Bounds on the magnetization of the infinite-U Hubbard model on the sawtooth chain at n = 1/3

Spin-½ electrons move on an infinite one-dimensional lattice with sites A and B in each cell, and the operators c are projected so that no site is doubly occupied. Each cell's bonds, with the far end's cell offset in brackets, are of two types:
  α (base): A–A(1), with t = 1
  β (teeth): A–B, B–A(1), with t = 1.5
Coordination numbers are 4 for A, and 2 for B.

  H = −Σ_bonds t T_ij,

with T_ij = Σ_σ (c†_iσ c_jσ + h.c.) and n_i = n_i↑ + n_i↓. There are n = 1/3 electrons per site, or 2/3 per cell. Let m be twice the total Sᶻ per site, and e(m) the lowest energy per site at that m. How large can m be in a ground state, with and without a field term −b m?

Bounds are rounded outwards (lower ones down, upper ones up), and the lines' intercepts down. Percentages come from the printed numbers, and the percentage of saturation is rounded up.

Lower bounds come from Anderson's argument. In a symmetry-averaged state equivalent terms have equal means, so one cell of H − μ Σ n_i − 2bSᶻ has the same mean as any cluster operator h with the same total coefficient for each type of term. That mean is at least the lowest level of h over all particle numbers. The coefficients are optimized on the sites A0 B0 A1 B1 A2, and then on A0 B0 A1 B1 A2 B2 A3 B3 A4, there with T_ij and S_i·S_j allowed on further pairs (S_i the spin at i), in 5 s a point. Sites are named by position, so B1 is site B of cell 1. Upper bounds are from matrix-product states of bond dimension up to 56. The gap between the two is given relative to the energy 1.0309 that the lowest trial state gains over uncorrelated sites, filled at random. These have energy 0.

At m = 1/9, with sites numbered from 1 as listed, the coefficients on five sites, at μ = −1.72 and b = 0.22, round to
  h = −(T_13 + T_35)/2 − 0.71(T_12 + T_45)/2 − 2.29(T_23 + T_34)/2 + 0.55(n_1 + n_5)/2 + 1.17 n_3 + 1.72(n_2 + n_4)/2 − 0.42(Sᶻ_1 + Sᶻ_5)/2 − 0.02 Sᶻ_3 − 0.44(Sᶻ_2 + Sᶻ_4)/2.
With 0, 1, 2, … electrons the lowest levels are about 0.00, −1.107, −1.107, −0.65, 0.37, 3.00. The proved minimum gives e ≥ [−1.1070 − 1.72 × 2/3 + 0.22 × 2/9]/2 ≥ −1.1024. A separate certificate, not shown, has less rounded coefficients, and its own minimum over all particle numbers gives −1.1022.

At m = 2/9, the coefficients on five sites, at μ = −1.6 and b = 0.24, round to
  h = −(T_13 + T_35)/2 − 0.64(T_12 + T_45)/2 − 2.36(T_23 + T_34)/2 + 0.51(n_1 + n_5)/2 + 1.09 n_3 + 1.6(n_2 + n_4)/2 − 0.41(Sᶻ_1 + Sᶻ_5)/2 − 0.07 Sᶻ_3 − 0.48(Sᶻ_2 + Sᶻ_4)/2.
The levels are about 0.00, −1.194, −1.193, −0.77, 0.13, 2.72. The proved minimum gives e ≥ [−1.1936 − 1.6 × 2/3 + 0.24 × 4/9]/2 = −1.0768. A separate certificate with less rounded coefficients gives −1.0765.

The table's other lower bounds, including all those on 9 sites, come from separate certificates that are not shown. Unless stated otherwise, what follows uses the better lower bound in each row. Full polarization is m = 1/3. Each certificate holds at every m, as a line of slope b below e(m).
m | lower bound, 5 sites | lower bound, 9 sites | upper bound | gap | the better bound's line
0 | −1.1155 | −1.0608 | −1.0309 | 2.9% | −1.0608
1/9 | −1.1022 | −1.0563 | −1.0246 | 3.1% | −1.0725 + 0.145m
1/6 | −1.0896 | −1.0463 | −1.0176 | 2.8% | −1.0778 + 0.189m
2/9 | −1.0765 | −1.0355 | −1.0088 | 2.6% | −1.0795 + 0.198m
1/3 | −1.0486 | −1.0092 | −0.9882 | 2.0% | –
At full polarization any large enough b will do, so no line is listed.

Without a field, no line may lie above a trial energy at the ground state's m. Here the state with m = 0 reaches −1.0309, so m ≤ (−1.0309 + 1.0795)/0.198 ≤ 0.25. That is 75% of saturation at most. By convexity and spin reversal e(0) is the minimum, so full polarization costs at least −1.0092 + 1.0309 = 0.0217 and at most −0.9882 + 1.0608 = 0.0726 per site. To beat the state with m = 1/9, saturation needs b ≥ (−1.0092 + 1.0246)/(2/9) ≥ 0.069.

In a field, m minimizes e − bm. A line a + sm and a trial value Φ of e − bm then require a + (s − b)m ≤ Φ.
  At b = 0.04 the state with m = 0 reaches −1.0309, so m ≤ (−1.0309 + 1.0795)/(0.198 − 0.04) ≤ 0.31.
  At b = 0.08, 0.12 or 0.16 the table's lines give no useful limit on m.

Convexity also brackets the field that holds a given m between chords (lower limits under 0.01 are left out):
  m = 1/9: b ≤ (−0.9882 + 1.0563)/(2/9) ≤ 0.31
  m = 1/6: b ≤ (−0.9882 + 1.0463)/(1/6) ≤ 0.35
  m = 2/9: b ≤ (−0.9882 + 1.0355)/(1/9) ≤ 0.43